Boundary terms in a cluster bound for the Hubbard model on the Kekulé honeycomb lattice at n = 1

Spin-½ electrons move on an infinite two-dimensional lattice with sites A, B, C, D, E and F in each cell. Each cell's bonds, with the far end's cell offset in brackets, are of two types:
  α (in hexagons): A–B, A–F, B–C, C–D, D–E, E–F, with t = 1
  β (between hexagons): A–D(1,0), B–E(0,1), F–C(1,−1), with t = 0.8
Each site has three bonds.

  H = −Σ_bonds t T_ij + Σ_sites (U/2) q_i²,

with T_ij = Σ_σ (c†_iσ c_jσ + h.c.) and q_i = n_i − 1. Here U = 6. There is n = 1 electron per site, and e is the ground-state energy per site.

Take the cluster A00 B00 C00 D00 F00 E01, with sites numbered 1 to 6 in that order. Sites are named by position, so B10 is site B of cell (1,0). Which equalities between the means of equivalent operators raise its lower bound on e most, starting from equal weights?

Bounds are rounded outwards (lower ones down, upper ones up). Gaps and percentages come from the printed numbers.

Averaging a ground state over the lattice's symmetries keeps its energy and gives equivalent terms equal means. All sites are equivalent. So if a cluster operator h has the same total coefficient, for each type of term, as one cell of H, then 6e = ⟨h⟩, which is at least the lowest level λ of h over all sectors of particle number and Sᶻ. Particle–hole symmetry makes a chemical potential unnecessary. A cluster's means refer to the lowest state of h, or to a mixture if there are several. The cluster has the bonds α 12 15 23 34, β 26. Equal weights give
  h = −1.5(T_12 + T_15 + T_23 + T_34) − 2.4 T_26 + 3(q_1² + q_2² + q_3² + q_4² + q_5² + q_6²),
and e ≥ −0.9813. The largest sector has 400 states. Some of the means that should agree are (uncertified)
  q_1² 0.184, q_2² 0.283, q_4² 0.151, q_6² 0.239;
  T_12 0.523, T_15 1.373.

Upper bounds come from trial states. Uncorrelated sites, filled at random so as to minimize just the on-site terms, have energy 0. A Hartree–Fock state (local spins up to 0.43, hardly any net spin) gives e ≤ −0.4206. Separate strips holding 8/9 of the bonds, in matrix-product states of bond dimension 120, give e ≤ −0.4837. A gap is the distance from a lower bound to −0.4837, relative to the energy 0.4837 gained over the uncorrelated sites.

If operators O₁ and O₂ are equivalent in the lattice, a multiple of O₁ − O₂ may be added to h, and the best one forces ⟨O₁⟩ = ⟨O₂⟩. Below, operators are averaged over the permutations generated by (1 3)(4 5). We write S_i for the spin at i, Y_ij = Σ_σ (c†_iσ c_jσ + h.c.)(n_i,−σ − n_j,−σ)² and S_ij = ½ c†_i σ c_j + h.c. (σ being the Pauli matrices). For the five types of operator whose means disagree most, among simple ones on up to three orbitals, imposing just the most violated relation gives
  Y_15 − Y_12, with mean 0.967: e ≥ −0.8601;
  T_15 − T_12, with mean 0.850: e ≥ −0.8856;
  S_1·S_2 − S_1·S_5, with mean 0.514: e ≥ −0.8165;
  q_2² T_15 − q_4² T_23, with mean 0.296: e ≥ −0.8552;
  q_1² T_34 − q_4² T_12, with mean 0.174: e ≥ −0.9379.
Each step below makes such trials and keeps the best, reoptimizing all coefficients. An arrow is a translation, and ~ another symmetry.
step | O₁ | O₂ | their sites | ⟨O₁⟩, ⟨O₂⟩ before | both after | lower bound | its rise as a share of the starting gap
1 | S_1·S_2 | S_1·S_5 | A00 B00 ~ A00 F00 | −0.077, −0.591 | −0.270 | −0.8165 | 33%
2 | q_2² T_15 | q_4² T_23 | B00 A00 F00 ~ D00 B00 C00 | 0.246, 0.073 | 0.145 | −0.7442 | 15%
3 | Y_15 | Y_12 | A00 F00 ~ A00 B00 | 0.843, 0.564 | 0.644 | −0.7337 | 2.1%
4 | q_2² | q_4² | B00 ~ D00 | 0.235, 0.108 | 0.207 | −0.6852 | 10%
5 | q_2² | q_6² | B00 ~ E01 | 0.207, 0.100 | 0.189 | −0.6583 | 5.4%
6 | S_1·S_45 | S_1·S_24 | A00 D00 F00 ~ A00 B00 D00 | 0.226, 0.074 | 0.066 | −0.6546 | 0.7%
7 | q_4² T_23 | q_1² T_23 | D00 B00 C00 ~ A00 B00 C00 | 0.174, 0.132 | 0.164 | −0.6513 | 0.7%
8 | S_1·S_25 | S_2·S_13 | A00 B00 F00 ~ B00 A00 C00 | −0.194, −0.237 | −0.209 | −0.6490 | 0.5%
9 | T_15 | T_12 | A00 F00 ~ A00 B00 | 0.878, 0.850 | 0.852 | −0.6444 | 0.9%

At step 2 the largest mismatch, 0.228 between Y_15 and Y_12, would have gained 0.0105, against 0.0723 for the one kept. Steps 1, 2, 3, 6, 7 and 8 bring in operators that h did not contain. Rounded to three decimals, the final certificate adds to h
  0.448(S_1·S_2 − S_1·S_5) + 1.999(q_2² T_15 − q_4² T_23) + 0.455(Y_15 − Y_12) + 6.261(q_2² − q_4²) + 2.678(q_2² − q_6²) + 0.143(S_1·S_45 − S_1·S_24) + 2.61(q_4² T_23 − q_1² T_23) + 1.175(S_1·S_25 − S_2·S_13) + 1.874(T_15 − T_12).
With 0, 1, 2, … electrons the lowest levels are about 18.00, 3.58, −2.02, −3.19, −3.817, −3.866, −3.866, −3.866, −3.817, −3.19, −2.02, 3.58, 18.00. The proved minimum gives e ≥ −3.8664/6 = −0.6444.

Optimizing the weights of H's terms imposes 4 relations and gives −0.6647. Whole families, with P_ij = c†_i↑ c†_i↓ c_j↓ c_j↑ + h.c., X_ij = Σ_σ (c†_iσ c_jσ + h.c.)(n_i,−σ − ½) and R_kij = c†_k↑ c†_k↓ (c_i↓ c_j↑ + c_j↓ c_i↑) + h.c., add to that:
family | more relations | lower bound | share of that gap closed
+ q_k² S_i·S_j | 10 | −0.6359 | 16%
+ R_kij | 4 | −0.6492 | 8.6%
+ S_i·S_j | 3 | −0.6497 | 8.3%
+ S_k·S_ij | 4 | −0.6500 | 8.1%
+ X_ij | 3 | −0.6502 | 8.0%
+ q_k T_ij | 4 | −0.6541 | 5.9%
+ P_ij | 3 | −0.6582 | 3.6%
+ q_k² T_ij | 6 | −0.6589 | 3.2%
+ Y_ij | 1 | −0.6596 | 2.8%
+ q_i q_j | 3 | −0.6599 | 2.7%
+ q_i² q_j² | 3 | −0.6618 | 1.6%
+ the families on up to two orbitals together | 16 | −0.6413 | 13%
+ the families on up to three orbitals together | 44 | −0.6272 | 21%
The first eight families' largest mismatches at the optimized weights are q_1² S_2·S_3 −0.017 against q_2² S_1·S_5 −0.063; R_125 0.159 against R_213 0.123; S_1·S_2 −0.277 against S_1·S_5 −0.380; S_4·S_13 0.179 against S_1·S_24 0.064; X_45 0.069 against X_42 −0.009; q_2 T_13 −0.123 against q_1 T_25 −0.159; P_24 −0.001 against P_13 −0.026; q_2² T_14 −0.051 against q_4² T_35 −0.083.
The last row took 2 s from a warm start, and the nine chosen relations reach 95% of its gain over their starting point.

The gap 0.1435 of the best bound splits among the terms of H by the difference of their uncertified means:
term | coefficient per site | mean in the bound | in the best trial state | part of the gap
q_i² | 3 | 0.18288 | 0.14002 | −0.1286
T_ij on α bonds | −1 | 0.85096 | 0.80629 | 0.0447
T_ij on β bonds | −0.4 | 0.81220 | 0.24373 | 0.2274

Result: −0.6272 ≤ e ≤ −0.4837, a gap of 30%. The lower bound comes from adding the families on up to three orbitals together, by a separate certificate that is not shown. The best mean-field energy found, −0.4206, is too high by 0.0631 to 0.2066.